Inner projections for two charged anyons with statistics parameter 1/3 in a trap

Two anyons in a plane gain the phase exp(iπα), α = 1/3, on exchange, and their wavefunction vanishes at contact. They have H = ½(p₁² + p₂² + r₁² + r₂²) + V in oscillator units, with V = 1/r at distance r. E is the lowest level with relative angular momentum −2 + α and an unexcited centre of mass.

Bounds are rounded outwards (lower ones down, upper ones up). Gaps come from the printed numbers.

Write the state as f(r) times the free r^(5/3) exp(−r²/4). On f, H = 11/3 + K + V, and means ⟨…⟩ have the weight r^(13/3) exp(−r²/2). Here Krᵏ = k rᵏ − k(k + 10/3) rᵏ⁻², so Kr = −(13/3)/r + r and Kr² = −32/3 + 2r². Its levels are 0, 2, 4, … ⟨Krᵏ⟩ = 0 and ⟨r⟩ = μ = √2 Γ(19/6)/Γ(8/3) ≈ 2.204228 give ⟨r⁻¹⟩ = (3/13)μ, ⟨r²⟩ = 16/3, ⟨r³⟩ = (19/3)μ, ⟨r⁴⟩ = 352/9 and ⟨r⁵⟩ = (475/9)μ.

Schwarz's inequality gives V ≥ |g⟩⟨g|/⟨g²/V⟩ for any g. Choosing g = (K − ε)f makes this weaker repulsion solvable: it lifts as many of K's levels above ε as the quadratic form G = ⟨fg⟩ + ⟨g²/V⟩ has negative directions. Try f = 1 + (3/13)r, with Kf = −1/r + (3/13)r and 1/V = r:
⟨f²⟩ = ⟨1 + (6/13)r + (9/169)r²⟩ = 1 + (6/13)μ + 48/169 = 217/169 + (6/13)μ
⟨f Kf⟩ = ⟨−1/r − 3/13 + (3/13)r + (9/169)r²⟩ = −(3/13)μ − 3/13 + (3/13)μ + 48/169 = 9/169
⟨rf²⟩ = ⟨r + (6/13)r² + (9/169)r³⟩ = μ + 32/13 + (57/169)μ = 32/13 + (226/169)μ
⟨rf Kf⟩ = ⟨−1 − (3/13)r + (3/13)r² + (9/169)r³⟩ = −1 − (3/13)μ + 16/13 + (57/169)μ = 3/13 + (18/169)μ
⟨r(Kf)²⟩ = ⟨1/r − (6/13)r + (9/169)r³⟩ = (3/13)μ − (6/13)μ + (57/169)μ = (18/169)μ.
So G ≈ 0.28802 − 3.2324ε + 5.4092ε², negative from 0.109 to 0.489. Hence E − 11/3 ≥ 0.488. This f has the exact cusp, so (K + V)f = 3/13 + (3/13)r, with mean 0.49573 and variance 0.00282. Temple's bound with the free level 2 is 0.493.

At ε = 0.494, one level must be lifted:
f = 1 + 0.2r − 0.009r²
g ≈ −0.866667/r − 0.398 + 0.1012r − 0.013554r² (used unrounded)
⟨fg⟩ ≈ ⟨−0.866667/r − 0.571333 + 0.0294r + 0.010268r² − 0.0036216r³ + 0.000121986r⁴⟩ ≈ −0.938399
⟨g²/V⟩ ≈ ⟨0.751111/r + 0.689867 − 0.0170093r − 0.0570616r² + 0.0210304r³ − 0.00274333r⁴ + 0.000183711r⁵⟩ ≈ 0.937776.
G ≈ −0.000623 < 0, so E − 11/3 ≥ 0.494. Bazley's projection on 1, 2, 4, 8 and 16 of K's eigenfunctions gives 0.453, 0.482, 0.4911, 0.49356 and 0.49416.

Building f from the first n of 1, r, r², …, with Rayleigh–Ritz in the same, encloses E − 11/3. Gaps are relative to V's shift of this level, about 0.494.
n | lower | upper | gap | time
2 | 0.49370 | 0.49444 | 0.15% | 7 ms
3 | 0.494325 | 0.494353 | 0.0057% | 10 ms
4 | 0.4943489 | 0.4943504 | 0.00030% | 10 ms
6 | 0.4943502478 | 0.4943502537 | 1.2×10⁻⁶% | 20 ms
So 4.1610169144 ≤ E ≤ 4.1610169204.